A three-state model of the N2–C3 spin correlation in 2-azabutadiene, bounded by hand

2-Azabutadiene, C₃H₅N, is the planar all-trans zigzag CH₂–N–CH–CH₂, numbered 1 to 4 in that order. Its chain bonds lie in the yz plane at ±30° to +y, with the even atoms towards +z, and all its angles are 120°. It has C1–N2 = 1.27, N2–C3 = 1.39, C3–C4 = 1.34 and C–H = 1.09 Å. Take the Coulomb Hamiltonian Ĥ of 4 π electrons (26 more are frozen) in 4 orbitals: π₁² π₂² of Hartree–Fock (RHF) in cc-pVDZ, and the 2 virtual π combinations closest to the STO-3G space. A is the N2–C3 spin correlation, the scalar product of the π spins on the two atoms. Atomic orbitals are the valence STO-3G functions, projected on the active orbitals and Löwdin-orthogonalized.

Keep only the RHF determinant Φ and the normalized parts π₂² → π₃² of ĤΦ and π₂ → π₄ of AΦ. In that order, rounding defines a finite model. With rows separated by semicolons, the energy above Φ's, in 0.01 Eh, is
H = [0, 8, 0; 8, 65, −8; 0, −8, 50],
and A = −0.0389 + 0.01B, with
B = [0, 4, 8; 4, −30, 8; 8, 8, −4].
Enclose ⟨B⟩ in the lowest eigenvector ψ of H, whose eigenvalue is E₀. Bounds are rounded outwards.

The bounds on s² and 2sΔ, and the second proof's energy U, are rounded up before they are used. Widths and the percentage come from the printed numbers.

Without its first row and column, H has Gershgorin discs that start at 65 − 8 = 57 and 50 − 8 = 42. By interlacing, its second eigenvalue is at least β = 42. The discs of B give −42 ≤ B ≤ 12. A trial vector with mean energy U and variance σ² is within an angle of ψ whose sine s obeys s² ≤ σ²/(σ² + (β − U)²). If B has mean b and variance Δ² in it, splitting ψ along and across it gives b − 2sΔ − s²(b + 42) ≤ ⟨B⟩ ≤ b + 2sΔ + s²(12 − b).

Φ itself has U = b = 0, σ² = 8² = 64 and Δ² = 4² + 8² = 80. So s² ≤ 64/(64 + 42²) ≈ 0.0351, 2sΔ ≤ 3.36, and ⟨B⟩ lies in [−4.9, 3.8].

First-order perturbation theory gives (1, −8/65, 0/50), and 20 times that rounds to v = (20, −2, 0). Then v·v = 404, Hv = (−16, 30, 16) and Bv = (−8, 140, 144), so U = −380/404 ≈ −0.94059, σ² = 1412/404 − U² ≈ 2.6103, b = −440/404 ≈ −1.089 and Δ² = 40400/404 − b² ≈ 98.81. So s² ≤ 2.6103/(2.6103 + 42.941²) ≈ 0.00142, 2sΔ ≤ 0.750, and ⟨B⟩ lies in [−1.9, −0.3].

Correcting each entry but the first by its residual over H_ii − U gives (20, −2 − 28.1/65.9, −16/50.9), and 5 times that rounds to v = (100, −12, −2). Then v·v = 10148, Hv = (−96, 36, −4) and Bv = (−64, 744, 712), so U = −10024/10148 ≈ −0.9877808, σ² = 10528/10148 − U² ≈ 0.061735, b = −16752/10148 ≈ −1.651 and Δ² = 1064576/10148 − b² ≈ 102.2. So s² ≤ 0.061735/(0.061735 + 42.988²) ≈ 3.35×10⁻⁵, 2sΔ ≤ 0.118, and ⟨B⟩ lies in [−1.78, −1.53].

Correcting each entry but the first by its residual over H_ii − U gives (100, −12 − 24.1/66, −2 + 6/51), and 5 times that rounds to v = (500, −62, −9). Then v·v = 253925, Hv = (−496, 42, 46) and Bv = (−320, 3788, 3540), so U = −251018/253925 ≈ −0.98855174, σ² = 249896/253925 − U² ≈ 0.0068986, b = −426716/253925 ≈ −1.680 and Δ² = 26982944/253925 − b² ≈ 103.4. So s² ≤ 0.0068986/(0.0068986 + 42.989²) ≈ 3.74×10⁻⁶, 2sΔ ≤ 0.0394, and ⟨B⟩ lies in [−1.721, −1.641].

A second proof needs no gap. If H + λB − L is positive, its mean in ψ gives λ⟨B⟩ ≥ L − E₀ ≥ L − U, with U = −0.98855 from the last v. Each L is just under the lowest eigenvalue of H + λB, found numerically, at the best of 12 round λ of each sign. For λ = 0.01 and L = −1.00582 that matrix is [1.00582, 8.04, 0.08; 8.04, 65.70582, −7.92; 0.08, −7.92, 50.96582]. Eliminating from the last row up, exactly but shown rounded, leaves [1.005694, 8.052432; 8.052432, 64.475066], and finally 1.005694 − 8.052432²/64.475066 ≈ 9×10⁻⁶. All pivots are positive, so ⟨B⟩ ≥ (−1.00582 + 0.98855)/0.01 = −1.727.

For λ = −0.01 and L = −0.97194 that matrix is [0.97194, 7.96, −0.08; 7.96, 66.27194, −8.08; −0.08, −8.08, 51.01194]. Eliminating from the last row up, exactly but shown rounded, leaves [0.971815, 7.947328; 7.947328, 64.992114], and finally 0.971815 − 7.947328²/64.992114 ≈ 4×10⁻⁶. All pivots are positive, so ⟨B⟩ ≤ (−0.97194 + 0.98855)/(−0.01) = −1.661.

The second proof's interval is 1.2 times narrower than the first proof's best. Together they put ⟨B⟩ in [−1.721, −1.661], and this model's ⟨A⟩ in [−0.05611, −0.05551]. Diagonalization (uncertified) gives E₀ = −0.98867, a second eigenvalue of 46.7 against β = 42, and ⟨B⟩ = −1.694, of whose size the width is 3.5%. With all ¹A′ states of these orbitals, ⟨A⟩ would be −0.066; the bounds cover neither the truncation nor the rounding.